Diffusion coefficient of an exclusion process with longer or concerted jumps

Each site of an infinite chain is empty (0) or holds a particle (1). Strings of adjacent sites change at these rates:
0100 ⇌ 0010: 1 both ways
0101 ⇌ 0011: 4 both ways
1100 ⇌ 1010: 4 both ways
1101 ⇌ 1011: 1 both ways
1010 ⇌ 0101: 1 both ways
1100 ⇌ 0011: 1 both ways
In equilibrium the sites are independent, and 0, 1 have probabilities 1/4, 3/4. Particles are conserved, so there is no gap: if nothing else is conserved, hydrodynamics predicts that a wave of small wave number k relaxes at the rate Dk². Bound the Green–Kubo coefficient D.

Bounds are rounded outwards (lower ones down, upper ones up). Percentages come from the printed bounds, and the one after “at least” is rounded down.

The density is 3/4, and the particle number's variance per site is χ = 3/16. By the Varadhan–Spohn formula, Dχ is the infimum of ΣPc(d + δG)². The sum is over the forward moves, of probability P, rate c and particle displacement d, and δG is the change in any weighted count G of local patterns. G = 0 gives Dχ ≤ (3/256) + (9/256)(4) + (9/256)(4) + (27/256) + (9/256)(4) + (9/256)(16) = 141/128, so D ≤ 47/8.

Upper bounds. Let N count a pattern, with * for any site. Scaling one count optimally removes b²/A, where b = ΣPc·d·δG and A = ΣPc·δG². For G = N(1*11) − N(11*1), the flux Pc, in units of 1/65536, splits by (d, δG) as (1, −1): 7560, (1, 0): 16446, (1, 1): 1836, (1, 2): 270, (2, 0): 1521, (2, 1): 702, (2, 2): 81, (4, −2): 81, (4, −1): 702, (4, 0): 1521. The distinct gains from a pattern of up to 4 sites that contains no 0, alone or less its mirror image:
G | b | A | D ≤
N(1*11) | −27/512 | 0.1928 | 5.799
N(1*11) − N(11*1) | −27/256 | 783/4096 | 5.565

Lower bounds. Take other reversible rates a, of either sign, on the same moves, such that forward minus backward rates in a window equal h(window less its last site) − h(window less its first). Then ΣPa·δG = 0 for every G, and Cauchy–Schwarz gives Dχ ≥ (ΣPad)²/Σ(Pa²/c).
With each rule padded to 4 sites, take a = 7 for 0100→0010, 4 for 0101→0011, 4 for 1100→1010, 3 for 1101→1011, 7 for 1010→0101, 9 for 1100→0011. Then h = 7[*1*] + 6[*11] + 10[1*1] + 6[11*] − 16[111], where brackets test a pattern. So Dχ ≥ (39/16)²/(51/8), and D ≥ 169/34.
With each rule padded to 6 sites, take a = −4 for 001000→000100, 8 for 001001→000101, 8 for 101000→100100, 20 for 101001→100101, 6 for 001010→000110, 5 for 001011→000111, 19 for 101010→100110, 18 for 101011→100111, 6 for 011000→010100, 19 for 011001→010101, 5 for 111000→110100, 18 for 111001→110101, 10 for 011010→010110, 8 for 011011→010111, 8 for 111010→110110, 6 for 111011→110111, 20 for 010100→001010, 17 for 010101→001011, 17 for 110100→101010, 14 for 110101→101011, 24 for 011000→000110, 23 for 011001→000111, 23 for 111000→100110, 22 for 111001→100111. Then h = −4[**1**] + 12[**1*1] + 34[**11*] − 14[**111] − 12[*1**1] + 22[*1*1*] + 10[*1*11] + 34[*11**] − 58[*111*] + 4[*1111] − 12[1**1*] + 12[1*1**] + 4[1*1*1] − 4[1*111] + 10[11*1*] + 4[11*11] − 14[111**] − 4[111*1] + 4[1111*]. So Dχ ≥ (795/128)²/(39.15), and D ≥ 5.255.

Optimizing over all patterns, or all such rates, within a window:
sites | independent choices of a | D ≥ | D ≤ | seconds
2 | – | – | 5.875 | <0.01
3 | – | – | 5.875 | <0.01
4 | 4 | 4.974 | 5.565 | 0.01
5 | – | – | 5.562 | 0.02
6 | 10 | 5.257 | 5.549 | 0.1
7 | – | – | 5.547 | 0.6
8 | 32 | 5.515 | 5.546 | 2
10 | 118 | 5.535 | – | 2

So 5.535 ≤ D ≤ 5.546, a width of 0.20% of the upper bound. The uncorrelated estimate G = 0 is too high by at least 5.9%. With the same rates at other densities (a on 8 sites, G on 7):
density | bound from G = 0 | D ≥ | D ≤
1/4 | 5.875 | 5.515 | 5.547
1/2 | 7.500 | 6.862 | 6.928
9/10 | 3.340 | 3.256 | 3.262
27/28 | 1.896 | 1.883 | 1.884